Which operators carry a lower bound: 6 electrons in 5 orbitals of triplet isodiazene with its N1–H4 bond stretched to 1.20 Å

Triplet isodiazene (H₂N₂, SMILES [NH2+]=[N-], with its heavy atoms numbered from the left), with its N1–H4 bond stretched from 1.02 to 1.20 Å. Bond lengths in Å: N1–N2 1.30. We keep 6 electrons in 5 localized ROHF/cc-pVDZ orbitals of the triplet, and freeze the other 10. Filled in the mean field: 1 = σ(N1–H4), 2 = π(N1–N2). Half filled: 3 = p(N2), 4 = π*(N1–N2). Empty: 5 = σ*(N1–H4).

Let a_p and b_p remove an up and a down electron from orbital p, and E_pq = a_p†a_q + b_p†b_q. Then H = Σ h_pq E_pq + ½ Σ (pq|rs) (E_pq E_rs − δ_qr E_ps) is defined by these rounded integrals, with h_pq = h_qp and (pq|rs) = (qp|rs) = (rs|pq). Any others are set to zero. That can drop small repulsion integrals. With that and the rounding, this H is only a model of the active space. Energies are in millihartree.
h11 = −3013, h22 = −2869, h33 = −2406, h44 = −2372, h55 = −2195, h12 = −75, h13 = −48, h14 = −24, h15 = −406, h23 = 8, h24 = −45, h25 = −42, h34 = −1, h35 = 26, h45 = 20
(11|11) = 674, (11|22) = 492, (11|33) = 325, (11|44) = 342, (11|55) = 617, (22|22) = 614, (22|33) = 383, (22|44) = 428, (22|55) = 466, (33|33) = 657, (33|44) = 567, (33|55) = 308, (44|44) = 604, (44|55) = 324, (55|55) = 622
(12|12) = 35, (13|13) = 21, (14|14) = 15, (15|15) = 163, (24|24) = 88, (25|25) = 21, (34|34) = 29, (35|35) = 18, (45|45) = 12
(11|12) = 26, (11|13) = −48, (11|14) = −33, (11|15) = 64, (11|23) = −15, (11|24) = 70, (11|25) = 12, (11|35) = 24, (11|45) = 16, (22|12) = 18, (22|15) = 132, (22|24) = 86, (22|25) = 12, (22|35) = −11, (33|12) = −18, (33|13) = 56, (33|14) = 31, (33|15) = 36, (33|23) = 10, (33|24) = −91, (33|35) = −55, (33|45) = −28, (44|12) = −16, (44|13) = 41, (44|14) = 33, (44|15) = 54, (44|24) = −82, (44|35) = −44, (44|45) = −31, (55|12) = 24, (55|13) = −48, (55|14) = −31, (55|15) = 26, (55|23) = −12, (55|24) = 68, (55|35) = 33, (55|45) = 21
(12|13) = −11, (12|24) = 20, (12|25) = 22, (12|45) = 13, (13|14) = 11, (13|15) = 15, (13|24) = −22, (13|35) = −15, (13|45) = −11, (14|24) = −12, (14|35) = −10, (15|24) = 37, (15|35) = −28, (15|45) = −20, (23|34) = −11, (24|35) = 15, (24|45) = 12, (35|45) = 10

E₀ is the lowest energy of this finite-basis H for 6 electrons with total spin 1. ⟨H⟩ is linear in the moments γ_pq = ⟨E_pq⟩ and Γ(pq|rs) = ⟨E_pq E_rs⟩ − δ_qr γ_ps, the spin-free one- and two-electron reduced density matrices (RDMs). As H is real, we can take the state to be real, with γ_pq = γ_qp and Γ(pq|rs) = Γ(rs|pq) = Γ(qp|sr). Minimizing ⟨H⟩ over all values of the moments that meet a chosen set of necessary conditions is a semidefinite program, and gives a lower bound (the variational 2-RDM method, or bootstrap).

Our operators are the excitations E_pq, the triplet excitations M_pq = √6 b_p†a_q, the singlet pairs S_pq = b_q a_p + b_p a_q, the triplet pairs T_pq = √6 a_q a_p, the hole pairs S† and T†, and c_p = √2 a_p and c†. The square roots only clear fractions. Averaging a state over all directions of its spin leaves γ and Γ unchanged, so we always do so, for trial states too. Then γ and Γ determine the averages of our operators' products. Normal ordering gives
⟨E_pq†E_rs⟩ = δ_pr γ_qs + Γ(qp|rs)
⟨M_pq†M_rs⟩ = 3δ_pr γ_qs − Γ(qp|rs) − 2Γ(qs|rp)
⟨S_pq†S_rs⟩ = Γ(pr|qs) + Γ(ps|qr)
⟨T_pq†T_rs⟩ = Γ(pr|qs) − Γ(ps|qr)
For holes, add 2δ_pq w_rs + 2δ_rs w_pq − δ_ps w_rq − δ_rq w_ps to each Γ(pq|rs), where w = δ − γ.

The N-representability conditions that we impose are:
- Sum rules, two for the number of electrons and one for the total spin: Σ γ_pp = 6, Σ_r Γ(pq|rr) = 5γ_pq and Σ Γ(pq|qp) = −10.
- Box bounds: 0 ≤ γ_pp ≤ 2, 0 ≤ Γ(pp|qq) ≤ 4, and any other γ is within ±1 and Γ within ±2.
- ⟨A†A⟩ ≥ 0 for each single operator A above.
- The square O†O has ⟨O†O⟩ ≥ 0 for every real combination O of the operators in a chosen basis, so that their moment matrix ⟨A†B⟩ is positive semidefinite. It has a block for each type of operator, and the constant 1 counts as type E. Complete blocks give the P (S, T), Q (S†, T†) and G (E, M) conditions.

This H is small enough to diagonalize, so we do that first. To make a trial state, we take the main kets of the exact lowest state, and optimize and round their amplitudes. This trial state, which we don't normalize, gives an upper bound. In its kets, pq creates the singlet pair a_p†b_q† + a_q†b_p†, pp creates a_p†b_p†, and a lone p creates a_p†.
ψ = 100|11 22 3 4⟩ − 11|22 55 3 4⟩ − 4|11 22 3 5⟩ − 4|11 44 2 3⟩ − 3|11 22 4 5⟩ − 3|11 44 2 5⟩ − 3|15 44 2 3⟩ − 3|22 55 1 4⟩ + 2|11 25 3 4⟩ − 2|13 22 4 5⟩ − 2|22 33 4 5⟩ + 2|22 44 1 3⟩ + 2|22 44 1 5⟩ + 2|22 55 1 3⟩ + 2|33 44 1 2⟩
Its energy is U ≈ −10011.400, and its correlation energy, counted from its first ket, is 25. The orbitals hold 1.97, 1.99, 1.00, 1.00 and 0.03 electrons, each rounded separately. By the gap we mean U minus the lower bound, and by a gain or loss a rise or fall of the lower bound. We also use E₀ to judge our progress and decide when to stop.

We start with all 111 operators in the basis. The bound is then −10018.47, and the gap is 7.07. Adding the T1 and T2 conditions as well, ⟨O†O + OO†⟩ ≥ 0 for every cubic O, would leave 1.425. The question is which of our operators the bound needs, if we let the gap grow to a limit of about 20.3. Choices are made before rounding, and ties or very near ties are broken arbitrarily. Gains, losses and computed bounds follow from the rounded gaps, so a very small gain or loss shows as zero. Moments, matrix entries, weights and other diagnostics are each rounded from unrounded values, so they can disagree in the last digits, or show as zero when small. Numbers are computed in floating point unless they are called proved. Proved bounds are rounded outwards, and the windows between them come from the printed numbers, as do percentages. By the minimizer we mean the optimal moments, taken near their analytic centre if they aren't unique.

Leaving aside the smallest blocks:
block | operators | gap without it | gap with no other block
E | 26 | 166.1 | 52.0
M | 25 | 8.30 | 1241
S | 15 | 7.43 | 3951
S† | 15 | 21.80 | 3282
T | 10 | 7.07 | 8410
T† | 10 | 7.91 | 7983

The dual solution is a certificate: it writes ⟨H⟩ as the bound plus nonnegative terms, such as weighted squares. A term's slack is its value in ψ, so the slacks add up to the gap and show where the bound, or ψ, falls short. In a tight certificate, an operator's square can therefore have a large weight only if the operator nearly annihilates ψ. A certificate's split into squares isn't unique, so squares that we quote in different places can come from different splits.

These are some of the certificate's main squares:
weight | operator | slack
355 | E15 + 0.19 E22 + 0.14 E24 − 0.51 + … | 0.5
276 | E55 + 0.98 E11 + 0.55 E22 − 3.04 + … | 1.6
73 | M15 + 0.16 M55 − 0.12 M51 − 0.11 M24 + … | 0.6
46 | S25† − 0.52 S14† + 0.37 S12† − 0.32 S34† + … | 0.1
17 | S55 − 0.5 S15 + 0.33 S35 + 0.28 S45 + … | 0.2
Since E15 puts an electron into the nearly full σ(N1–H4), it nearly annihilates ψ, and its square averages to only 0.029 there.
The sum E11 + E55 counts the electrons in σ(N1–H4) and σ*(N1–H4) together, and that number fluctuates much less than its parts: its variance is 0.0065 in ψ, against 0.059 for E55 alone.
To see why M15 and M51 go together, note that M15|22 55 3 4⟩ = −M51|11 22 3 4⟩. These kets have amplitudes −11 and 100 in ψ, so they cancel in M15 − 0.11 M51. Its square averages to 0.0073 in ψ, against 0.078 for M15 alone.

We first remove the whole of blocks T, c and c†, which leaves a gap of 7.07. We then try removing each operator in turn, and drop E33, M12, M14, M32, M35, M45, S12, S23, S24, S25 and T13†, which add little. That leaves a gap of 7.18. From here we remove one operator at a time. Removing an operator is like adding an infinite ε to its diagonal entry in the moment matrix. As ε grows, the bound falls at the rate Z, the operator's diagonal entry in the certificate's Gram matrix. But Z shrinks as other operators take over, at first over the range r = −Z/(dZ/dε). So Zr is a rough guide to the loss. It is usually too low, and far too low if the others can't take over fully. One extra solve gives Z and r for every operator, from the interior-point solver's Hessian on the central path at a barrier weight of gap/200. The first time, we try every removal by solving again. After that we try the four with the least Zr, five at random, and those that lost least when last tried. We take the one that loses least, and the tables show it with a random sample of the others that we tried.

Next we remove these, with the gap after each: S35 → 7.20; S15 → 7.21; S34 → 7.24; S44 → 7.26; M21 → 7.28; M11 → 7.32; M22 → 7.34; M42 → 7.36; M23 → 7.38; M24 → 7.39; S14 → 7.43; S22 → 7.46; S45 → 7.48; M13 → 7.52; S13 → 7.56; M44 → 7.63; M41 → 7.69; M25 → 7.73; M52 → 7.75; S11 → 7.82.

With 60 operators left, the gap is 7.82. We try 10 removals, and show 7.
operator | Z | r | Zr | loss
E11 | 263 | 0.053 | 14 | 86.9
E35 | 54 | 0.22 | 12 | 30.7
E41 | 0.29 | 0.37 | 0.11 | 0.17
M33 | 0.14 | 2.6 | 0.36 | 0.64
T14† | 1.5 | 0.046 | 0.069 | 0.11
T24† | 29 | 0.0070 | 0.20 | 0.11
T35† | 0.065 | 2.5 | 0.16 | 0.21
We remove T24†, which puts a triplet pair into π(N1–N2) and π*(N1–N2).
The new minimizer has Γ(24|42) = −0.988 (−0.998 in ψ; coefficient 88 in ⟨H⟩, counting every term with this moment) and γ55 = 0.044 (0.034 in ψ). For A = T24†, B = T15† and C = T34†,
⟨A†A⟩ = 6 − 3γ22 − 3γ44 + Γ(22|44) − Γ(24|42) = 0
⟨A†B⟩ = Γ(12|54) − Γ(14|52) = −0.0027, ⟨B†B⟩ = 6 − 3γ11 − 3γ55 + Γ(11|55) − Γ(15|51) = 0.003
⟨A†C⟩ = −3γ23 + Γ(23|44) − Γ(24|43) = −0.052, ⟨B†C⟩ = Γ(13|54) − Γ(14|53) = 0.00, ⟨C†C⟩ = 6 − 3γ33 − 3γ44 + Γ(33|44) − Γ(34|43) = 1.98
So O = A + 0.5B + 0.03C has ⟨O†O⟩ = −0.0033, against 0.0032 in ψ.

With 59 operators left, the gap is 7.93. We try 8 removals.
operator | Z | r | Zr | loss
E32 | 0.21 | 0.52 | 0.11 | 0.14
E34 | 17 | 0.011 | 0.19 | 0.25
E41 | 0.29 | 0.36 | 0.10 | 0.15
E43 | 4.6 | 0.017 | 0.078 | 0.87
M34 | 0.043 | 2.3 | 0.10 | 0.11
S13† | 8.1 | 0.018 | 0.15 | 0.31
S22† | 74 | 0.092 | 6.8 | 14.19
T14† | 1.6 | 0.047 | 0.075 | 0.09
We remove T14†, which puts a triplet pair into σ(N1–H4) and π*(N1–N2). That makes E11 matter more: its loss rises from 87.2 to 117.4.
The new minimizer has Γ(11|22) = 3.904 (3.933 in ψ) and Γ(12|21) = −1.952 (−1.966 in ψ; coefficient 35 in ⟨H⟩). For A = T12†, B = T14†, C = T34† and D = T45†,
⟨A†A⟩ = 6 − 3γ11 − 3γ22 + Γ(11|22) − Γ(12|21) = 0.01327
⟨A†B⟩ = −3γ24 + Γ(11|24) − Γ(12|41) = −0.0109, ⟨B†B⟩ = 6 − 3γ11 − 3γ44 + Γ(11|44) − Γ(14|41) = 0.062
⟨A†C⟩ = Γ(13|24) − Γ(14|23) = 0.1329, ⟨B†C⟩ = −3γ13 + Γ(13|44) − Γ(14|43) = −0.044, ⟨C†C⟩ = 6 − 3γ33 − 3γ44 + Γ(33|44) − Γ(34|43) = 1.98
⟨A†D⟩ = Γ(14|25) − Γ(15|24) = 0.1110, ⟨B†D⟩ = 3γ15 + Γ(14|45) − Γ(15|44) = −0.010, ⟨C†D⟩ = 3γ35 + Γ(34|45) − Γ(35|44) = 0.053, ⟨D†D⟩ = 6 − 3γ44 − 3γ55 + Γ(44|55) − Γ(45|54) = 2.94
So O = A + 0.12B − 0.06C − 0.04D has ⟨O†O⟩ = −0.00047, against 0.0043 in ψ.

Next we remove these, with the gap after each: M34 → 8.12; E32 → 8.24; E41 → 8.39; M31 → 8.58; S33 → 8.72; S55 → 8.72.

With 52 operators left, the gap is 8.72. We try 10 removals, and show 6.
operator | Z | r | Zr | loss
E21 | 38 | 0.026 | 1.0 | 1.33
E34 | 15 | 0.015 | 0.23 | 0.27
M55 | 1.3 | 0.084 | 0.11 | 0.17
S13† | 8.8 | 0.020 | 0.18 | 0.37
T25† | 5.4 | 0.025 | 0.14 | 0.36
T35† | 0.061 | 2.4 | 0.15 | 0.20
We remove M55, which flips the spin in σ*(N1–H4).

Next we remove these, with the gap after each: T35† → 9.10; T25† → 9.29; E52 → 9.50.

With 48 operators left, the gap is 9.50. We try 13 removals, and show 7.
operator | Z | r | Zr | loss
E12 | 20 | 0.051 | 1.0 | 1.49
E15 | 309 | 0.11 | 34 | 47.0
E34 | 21 | 0.019 | 0.40 | 0.47
E35 | 57 | 0.28 | 16 | 84.5
M54 | 0.10 | 2.4 | 0.24 | 0.35
S23† | 36 | 0.047 | 1.7 | 1.32
T34† | 0.50 | 1.3 | 0.65 | 0.91
We remove M54, which moves an electron from π*(N1–N2) to σ*(N1–H4) and flips its spin.

With 47 operators left, the gap is 9.85. We try 10 removals, and show 6.
operator | Z | r | Zr | loss
E14 | 27 | 0.044 | 1.2 | 15.99
E22 | 129 | 0.043 | 5.5 | 139.7
E34 | 21 | 0.019 | 0.40 | 0.41
E43 | 7.4 | 0.019 | 0.14 | 1.30
S22† | 69 | 0.13 | 9.0 | 53.6
T23† | 10 | 0.025 | 0.25 | 0.41
We remove E34, which moves an electron from π*(N1–N2) to p(N2).
The new minimizer has Γ(25|43) = 0.018 (0.000 in ψ; coefficient 0 in ⟨H⟩), Γ(15|43) = −0.025 (−0.001 in ψ; coefficient 0 in ⟨H⟩), γ44 = 0.994 (1.003 in ψ), γ55 = 0.058, Γ(15|51) = −0.01, Γ(15|52) = −0.004, Γ(25|52) = −0.047 and Γ(34|43) = −0.994. For O = E34 − 0.6 E25 + 0.4 E15,
⟨O†O⟩ = [γ44 + Γ(34|43)] + 0.36[γ55 + Γ(25|52)] + 0.16[γ55 + Γ(15|51)] − 1.2Γ(25|43) + 0.8Γ(15|43) − 0.48Γ(15|52) = 0.000 + 0.004 + 0.008 − 0.022 − 0.020 + 0.002 = −0.028, against 0.014 in ψ.

Next we remove these, with the gap after each: T23† → 10.68; S13† → 11.14; T45† → 11.59.

With 43 operators left, the gap is 11.59. We try 10 removals, and show 6.
operator | Z | r | Zr | loss
E14 | 40 | 0.064 | 2.6 | 110.3
E25 | 15 | 0.018 | 0.27 | 1.17
M53 | 0.19 | 2.6 | 0.49 | 0.79
S12† | 31 | 0.036 | 1.1 | 3.27
S34† | 30 | 0.032 | 1.0 | 5.73
T34† | 0.22 | 1.5 | 0.33 | 0.42
We remove T34†, which puts a triplet pair into p(N2) and π*(N1–N2).
The new minimizer has Γ(11|22) = 3.89 (3.93 in ψ) and Γ(12|21) = −1.937 (−1.966 in ψ; coefficient 35 in ⟨H⟩). For A = T12† and B = T34†,
⟨A†A⟩ = 6 − 3γ11 − 3γ22 + Γ(11|22) − Γ(12|21) = 0
⟨A†B⟩ = Γ(13|24) − Γ(14|23) = 0.19, ⟨B†B⟩ = 6 − 3γ33 − 3γ44 + Γ(33|44) − Γ(34|43) = 2.00
So O = A − 0.1B has ⟨O†O⟩ = −0.018, against 0.015 in ψ.

With 42 operators left, the gap is 12.01. We try 10 removals, and show 7.
operator | Z | r | Zr | loss
E25 | 18 | 0.019 | 0.34 | 1.22
E31 | 1.8 | 1.5 | 2.7 | 6.95
E55 | 288 | 0.26 | 75 | 490
M33 | 0.17 | 3.0 | 0.51 | 0.76
S33† | 39 | 0.18 | 7.0 | 106.0
S44† | 14 | 0.18 | 2.5 | 103.5
S45† | 1.0 | 0.49 | 0.49 | 0.49
We remove S45†, which puts a singlet pair into π*(N1–N2) and σ*(N1–H4).
The new minimizer has Γ(14|23) = −0.09 (−0.02 in ψ; coefficient 0 in ⟨H⟩) and Γ(12|23) = −0.04 (0.00 in ψ; coefficient 0 in ⟨H⟩). For A = S34†, B = S12†, C = S23† and D = S45†,
⟨A†A⟩ = 2 − γ33 − γ44 + Γ(33|44) + Γ(34|43) = 0.004
⟨A†B⟩ = Γ(13|24) + Γ(14|23) = −0.002, ⟨B†B⟩ = 2 − γ11 − γ22 + Γ(11|22) + Γ(12|21) = 0.008
⟨A†C⟩ = −γ24 + Γ(23|34) + Γ(24|33) = 0.002, ⟨B†C⟩ = −γ13 + Γ(12|23) + Γ(13|22) = 0.000, ⟨C†C⟩ = 2 − γ22 − γ33 + Γ(22|33) + Γ(23|32) = 0.005
⟨A†D⟩ = −γ35 + Γ(34|45) + Γ(35|44) = −0.087, ⟨B†D⟩ = Γ(14|25) + Γ(15|24) = −0.089, ⟨C†D⟩ = Γ(24|35) + Γ(25|34) = −0.089, ⟨D†D⟩ = 2 − γ44 − γ55 + Γ(44|55) + Γ(45|54) = 0.95
So O = A + 0.9B + 0.9C + 0.3D has ⟨O†O⟩ = −0.048, against 0.048 in ψ.

Next we remove these, with the gap after each: S14† → 13.12; M53 → 13.89.

With 39 operators left, the gap is 13.89. We try 9 removals, and show 5.
operator | Z | r | Zr | loss
E25 | 22 | 0.031 | 0.68 | 1.08
E43 | 15 | 0.073 | 1.1 | 22.5
M33 | 0.23 | 3.0 | 0.69 | 1.05
S11† | 15 | 0.048 | 0.72 | 35.2
S25† | 36 | 0.041 | 1.5 | 1.15
We remove M33, which flips the spin in p(N2). That makes E44 matter more: its loss rises from 100.1 to 155.5.
The new minimizer has Γ(11|55) = 0.08 (0.01 in ψ) and Γ(13|35) = 0.16 (0.04 in ψ; coefficient −30 in ⟨H⟩). For A = M15, B = M51 and C = M33,
⟨A†A⟩ = 3γ55 − 2Γ(11|55) − Γ(15|51) = 0.108
⟨A†B⟩ = −3Γ(15|15) = 0.77, ⟨B†B⟩ = 3γ11 − 2Γ(11|55) − Γ(15|51) = 5.73
⟨A†C⟩ = −2Γ(13|35) − Γ(15|33) = −0.32, ⟨B†C⟩ = −2Γ(13|35) − Γ(15|33) = −0.32, ⟨C†C⟩ = 3γ33 − 3Γ(33|33) = 2.95
So O = A − 0.13B + 0.1C has ⟨O†O⟩ = −0.022, against 0.028 in ψ.

Next we remove E25, which leaves a gap of 16.00.

With 37 operators left, the gap is 16.00. We try 13 removals, and show 6.
operator | Z | r | Zr | loss
E23 | 16 | 0.042 | 0.67 | 22.8
M15 | 63 | 0.20 | 13 | 4.99
M43 | 0.30 | 3.1 | 0.93 | 1.67
S23† | 26 | 0.037 | 1.0 | 0.88
S25† | 45 | 0.054 | 2.4 | 142.6
T12† | 18 | 0.056 | 1.0 | 1.71
We remove S23†, which puts a singlet pair into π(N1–N2) and p(N2). That makes the constant matter more: its loss rises from 664 to 960.
The new minimizer has Γ(22|35) = 0.20 (0.07 in ψ; coefficient −22 in ⟨H⟩). For A = S23† and B = S25†,
⟨A†A⟩ = 2 − γ22 − γ33 + Γ(22|33) + Γ(23|32) = 0
⟨A†B⟩ = −γ35 + Γ(22|35) + Γ(23|52) = 0.09, ⟨B†B⟩ = 2 − γ22 − γ55 + Γ(22|55) + Γ(25|52) = 0.01
So O = A − 0.9B has ⟨O†O⟩ = −0.15, against 0.007 in ψ.

With 36 operators left, the gap is 16.88. We try 8 removals, and show 5.
operator | Z | r | Zr | loss
E13 | 70 | 0.43 | 30 | 218.6
M43 | 0.32 | 3.1 | 1.0 | 1.71
S11† | 18 | 0.052 | 0.94 | 35.7
S15† | 19 | 0.043 | 0.82 | 89.4
T12† | 18 | 0.057 | 1.0 | 1.48
We remove T12†, which puts a triplet pair into σ(N1–H4) and π(N1–N2).
The new minimizer has γ25 = 0.09 (0.04 in ψ; coefficient −84 in ⟨H⟩) and γ55 = 0.10 (0.03 in ψ). For A = T12† and B = T15†,
⟨A†A⟩ = 6 − 3γ11 − 3γ22 + Γ(11|22) − Γ(12|21) = 0
⟨A†B⟩ = −3γ25 + Γ(11|25) − Γ(12|51) = −0.066, ⟨B†B⟩ = 6 − 3γ11 − 3γ55 + Γ(11|55) − Γ(15|51) = 0
So O = A + B has ⟨O†O⟩ = −0.13, against 0.005 in ψ.

Next we remove T15†, which leaves a gap of 18.36.

With 34 operators left, the gap is 18.36. We try 13 removals, and show 9.
operator | Z | r | Zr | loss
E21 | 31 | 0.16 | 5.0 | 11.45
E42 | 6.1 | 1.4 | 8.5 | 17.3
E51 | 9.0 | 1.8 | 16 | 26.9
E54 | 3.1 | 3.6 | 11 | 22.3
M15 | 60 | 0.21 | 13 | 5.78
M43 | 0.33 | 3.0 | 1.0 | 1.91
S11† | 19 | 0.057 | 1.1 | 35.4
S34† | 20 | 0.062 | 1.2 | 6.44
S35† | 1.8 | 0.86 | 1.5 | 2.13
We remove M43, which moves an electron from p(N2) to π*(N1–N2) and flips its spin.
The new minimizer has Γ(11|55) = 0.15 (0.01 in ψ) and Γ(14|35) = 0.21 (0.02 in ψ; coefficient −20 in ⟨H⟩). For A = M15, B = M43 and C = M51,
⟨A†A⟩ = 3γ55 − 2Γ(11|55) − Γ(15|51) = 0.10
⟨A†B⟩ = −2Γ(14|35) − Γ(15|34) = −0.43, ⟨B†B⟩ = 3γ33 − 2Γ(33|44) − Γ(34|43) = 2.02
⟨A†C⟩ = −3Γ(15|15) = 0.73, ⟨B†C⟩ = −2Γ(13|45) − Γ(15|43) = −0.06, ⟨C†C⟩ = 3γ11 − 2Γ(11|55) − Γ(15|51) = 5.62
So O = A + 0.2B − 0.1C has ⟨O†O⟩ = −0.079, against 0.071 in ψ.

Every removal that we try now would take the gap past our limit, so we stop. A check of all the removals shows that the cheapest, of S35†, would raise it to 22.62. We end with these 33 operators, for which the bound is −10031.67 and the gap is 20.27:
Block E: all but E25, E32, E33, E34, E41 and E52
Block M: M15, M51
Block S†: all but S13†, S14†, S23† and S45†

Losses don't add. Two operators that can stand in for each other lose more together than the sum, and two that need each other lose less. We try a random 40 of the 390 pairs that share an orbital or a block. These are the three that lose most relative to the sum, the two that lose least, and three more at random:
A | B | without A | without B | without both
E11 | E14 | 1657 | 640 | 2047
E14 | E21 | 640 | 10.7 | 659
E22 | S24† | 808 | 44.6 | 1539
E24 | S44† | 206.6 | 104.1 | 527
E31 | E53 | 7.63 | 53.6 | 112.4
S11† | S24† | 35.3 | 44.6 | 80.9
S11† | S55† | 35.3 | 42.0 | 75.3
S22† | S55† | 195.4 | 42.0 | 196.0

The sum-of-squares certificate for the conditions that we chose, rounded to rational numbers and verified in exact arithmetic, proves E₀ ≥ −10031.68. These are some of its main squares:
weight | operator | slack
337 | E11 + 0.97 E55 + 0.5 E22 − 3.07 + … | 2.3
303 | E15 + 0.2 E22 + 0.15 E51 − 0.43 + … | 2.4
90 | E24 + 0.64 E22 + 0.32 E12 − 1.05 + … | 1.5
71 | M15 − 0.13 M51 | 0.7
55 | S22† + 0.35 S11† + 0.33 S44† + 0.2 S15† + … | 0.8
33 | S33† + 0.48 S15† + 0.23 S35† + 0.23 S44† + … | 1.3
The sum E11 + E55 counts the electrons in σ(N1–H4) and σ*(N1–H4) together, and that number fluctuates much less than its parts: its variance is 0.0065 in ψ, against 0.053 for E11 alone.

With the trial state, we have proved −10031.68 ≤ E₀ ≤ −10011.40, a window of 20.28, or 81% of ψ's correlation energy. Our earlier diagonalization gave E₀ ≈ −10012.32, so the lower bound is off by 19.36 and the upper by 0.92.